Weighted cluster bounds for the spinless model with two repulsions on the square lattice with flux π at n = 1/2

Spinless fermions move on an infinite two-dimensional lattice with sites A and B in each cell. Each cell's bonds, with the far end's cell offset in brackets, are of three types:
  α: A–B, B–A(1,0), with t = 1, V = 2
  β: A–A(0,1), with t = 1, V = 2; B–B(0,1), with t = −1, V = 2
  γ (farther pairs): A–B(0,1), B–A(0,1), B–A(1,1), B–A(1,−1), with t = 0, V = 1
Each site has eight bonds.

  H = Σ_bonds [−t T_ij + V q_i q_j],

with T_ij = c†_i c_j + h.c. and q_i = n_i − ½. There are n = 1/2 fermions per site, or 1 per cell, and e is the ground-state energy per site. How well do clusters of 2 to 14 sites bound e from below?

Bounds are rounded outwards (lower ones down, upper ones up). Unless stated otherwise, gaps and percentages come from the printed numbers.

Single bonds. First write H as a sum of two-site operators h.
  α, 2 per cell: h = −T_12 + 2 q_1 q_2. With N = 0 to 2 fermions the lowest levels are 0.5, −1.5 and 0.5.
  β, 2 per cell: the same h as α.
  γ, 4 per cell: h = q_1 q_2. The levels are 0.25, −0.25 and 0.25.
The minima add, so e ≥ [2 × (−1.5) + 2 × (−1.5) + 4 × (−0.25)]/2 = −3.5000.

Upper bounds come from trial states. Uncorrelated sites, filled at random, have energy 0. A Hartree–Fock state with about equal densities on all sites gives e ≤ −1.1874. Separate strips holding 17/20 of the bonds, in matrix-product states of bond dimension 120, give e ≤ −1.1597. A gap is the distance from a lower bound to −1.1874, relative to the energy 1.1874 gained over the uncorrelated sites.

Anderson's clusters. Averaging a ground state over the lattice's symmetries keeps its energy and gives equivalent terms equal means. All sites are equivalent. Symmetries may change signs of c, so within a type a hopping on a bond of opposite t counts with a minus sign. So if a cluster operator h has the same total coefficient, for each type of term, as one cell of H, then 2e = ⟨h⟩, which is at least the lowest level λ of h over all sectors of particle number. Particle–hole symmetry makes a chemical potential unnecessary. A cluster's means refer to the lowest state of h, or to a mixture if there are several. The table gives the lower bound on e when each total is shared equally, and when the shares are optimized. Sites are named by position, so B10 is site B of cell (1,0).
row | sites | shape | bonds | largest sector | equal weights | optimized | gap | seconds
(a) | A00 B00 A01 | triangle | 1α 1β 1γ | 3 | −1.9143 | −1.9143 | 61% | <0.1
(b) | A00 B00 A01 B01 | complete graph | 2α 2β 2γ | 6 | −1.9143 | −1.9143 | 61% | <0.1
(c) | A00 B00 A01 B01 A02 | five triangles | 2α 3β 3γ | 10 | −1.7402 | −1.6677 | 40% | <0.1
(d) | A00 B00 A01 B01 A02 B02 | eight triangles | 3α 4β 4γ | 20 | −1.7605 | −1.6631 | 40% | <0.1
(e) | A00 B00 A01 B01 A02 B02 A11 | ten triangles | 4α 4β 6γ | 35 | −1.5716 | −1.3113 | 10% | 0.1
(f) | A00 B00 A01 B01 A02 B02 A10 A11 | 13 triangles | 5α 5β 7γ | 70 | −1.5988 | −1.3048 | 9.9% | 0.3
(g) | A00 B00 A01 B01 A02 B02 A10 A11 A12 | 16 triangles | 6α 6β 8γ | 126 | −1.4891 | −1.3010 | 9.6% | 0.2
(h) | A00 B00 A01 B01 A02 B02 B03 A10 A11 A12 | 18 triangles | 6α 7β 10γ | 252 | −1.4511 | −1.2926 | 8.9% | 0.6
(i) | A00 B00 A01 B01 A02 B02 A03 B03 A10 A11 A12 A13 | 24 triangles | 8α 9β 12γ | 924 | −1.4816 | −1.2905 | 8.7% | 2
(j) | A00 B00 A01 B01 A02 B02 A03 B03 A10 A11 B11 A12 B12 A13 | 30 triangles | 10α 10β 16γ | 3432 | −1.4551 | −1.2840 | 8.1% | 8
With equal weights (d), (f), (i) and (j) each lose to some smaller cluster. Optimized, (e) with 7 sites beats every equal-weight row.

Number the sites as listed, from 1. Row (c) has bonds α 12 34, β 13 24 35, γ 14 23 45. Its optimized weights round to
  h = −0.21 T_12 − 1.79 T_34 − 0.85 T_13 − 0.13 T_24 − 1.28 T_35 + 0.02 q_1 q_2 + 3.98 q_3 q_4 + 2.69 q_1 q_3 + 1.35 q_2 q_4 − 0.04 q_3 q_5 + 1.32 q_1 q_4 + 2.6 q_2 q_3 + 0.08 q_4 q_5.
With 0, 1, 2, … fermions the lowest levels are about 3.00, −3.19, −3.336, −3.336, −3.19, 3.00. The proved minimum gives e ≥ −3.3358/2 = −1.6679. A separate certificate, not shown, has less rounded coefficients, and its own minimum over all particle numbers gives −1.6677.

Row (d) has bonds α 12 34 56, β 13 24 35 46, γ 14 23 36 45. Its optimized weights round to
  h = 0.04(T_12 + T_56)/2 − 2.04 T_34 − (T_13 + T_35)/2 + (T_24 + T_46)/2 + 0.21(q_1 q_2 + q_5 q_6)/2 + 3.79 q_3 q_4 + 2(q_1 q_3 + q_3 q_5)/2 + 2(q_2 q_4 + q_4 q_6)/2 + 2(q_1 q_4 + q_4 q_5)/2 + 2(q_2 q_3 + q_3 q_6)/2.
The levels are about 3.00, −3.04, −3.327, −3.326, −3.327, −3.04, 3.00. The proved minimum gives e ≥ −3.3266/2 = −1.6633. A separate certificate with less rounded coefficients gives −1.6631.

Row (g) has bonds α 12 27 34 48 56 69, β 13 24 35 46 78 89, γ 14 23 28 36 45 47 49 68. In its certificate, h is the sum over rows of the coefficient times the average of the operators.
operators | equal share | mean at equal shares (uncertified) | optimized coefficient, rounded
T_ij on α bonds, total −2:
  T_12, T_27, T_56, T_69 | 2/3 | 0.59 | −0.04
  T_34, T_48 | 1/3 | 0.49 | −1.96
T_ij on β bonds, total −2:
  T_13, T_35, T_78, T_89 | 2/3 | 0.59 | −0.04
  −T_24, −T_46 | 1/3 | 0.49 | −1.96
q_i q_j on α bonds, total 4:
  q_1 q_2, q_2 q_7, q_5 q_6, q_6 q_9 | 2/3 | −0.11 | 0.71
  q_3 q_4, q_4 q_8 | 1/3 | −0.07 | 3.29
q_i q_j on β bonds, total 4:
  q_1 q_3, q_3 q_5, q_7 q_8, q_8 q_9 | 2/3 | −0.11 | 0.71
  q_2 q_4, q_4 q_6 | 1/3 | −0.07 | 3.29
q_i q_j on γ bonds, total 4:
  q_1 q_4, q_4 q_5, q_4 q_7, q_4 q_9 | 1/2 | 0.001 | 2.84
  q_2 q_3, q_2 q_8, q_3 q_6, q_6 q_8 | 1/2 | 0.01 | 1.16
The levels are about 3.00, −2.601, −2.584, −2.592, −2.602, −2.602, −2.592, −2.584, −2.601, 3.00. The proved minimum gives e ≥ −2.6020/2 = −1.3010. Equal weights let ⟨T_13⟩ exceed ⟨−T_24⟩ by 0.10, and the optimum brings both to about 0.49.

Reweighting (g) gains 0.1881, or 62% of its gap at equal weights. By the unrounded bounds of separate runs, reweighting only T_ij gives 43% of that gain and only q_i q_j gives 24%.

The gap 0.1136 of (g) splits among the terms of H by the difference of their uncertified means (each T as on the first bond of its type):
term | coefficient per site | mean in the bound | in the best trial state | part of the gap
T_ij on α bonds | −1 | 0.4859 | 0.4790 | 0.007
T_ij on β bonds | −1 | 0.4859 | 0.4791 | 0.007
q_i q_j on α bonds | 2 | −0.0817 | −0.0574 | 0.049
q_i q_j on β bonds | 2 | −0.0817 | −0.0574 | 0.049
q_i q_j on γ bonds | 2 | −0.0012 | 0.0000 | 0.002

Result: −1.2840 ≤ e ≤ −1.1874, a gap of 8.1%. The lower bound comes from row (j), by a separate certificate that is not shown.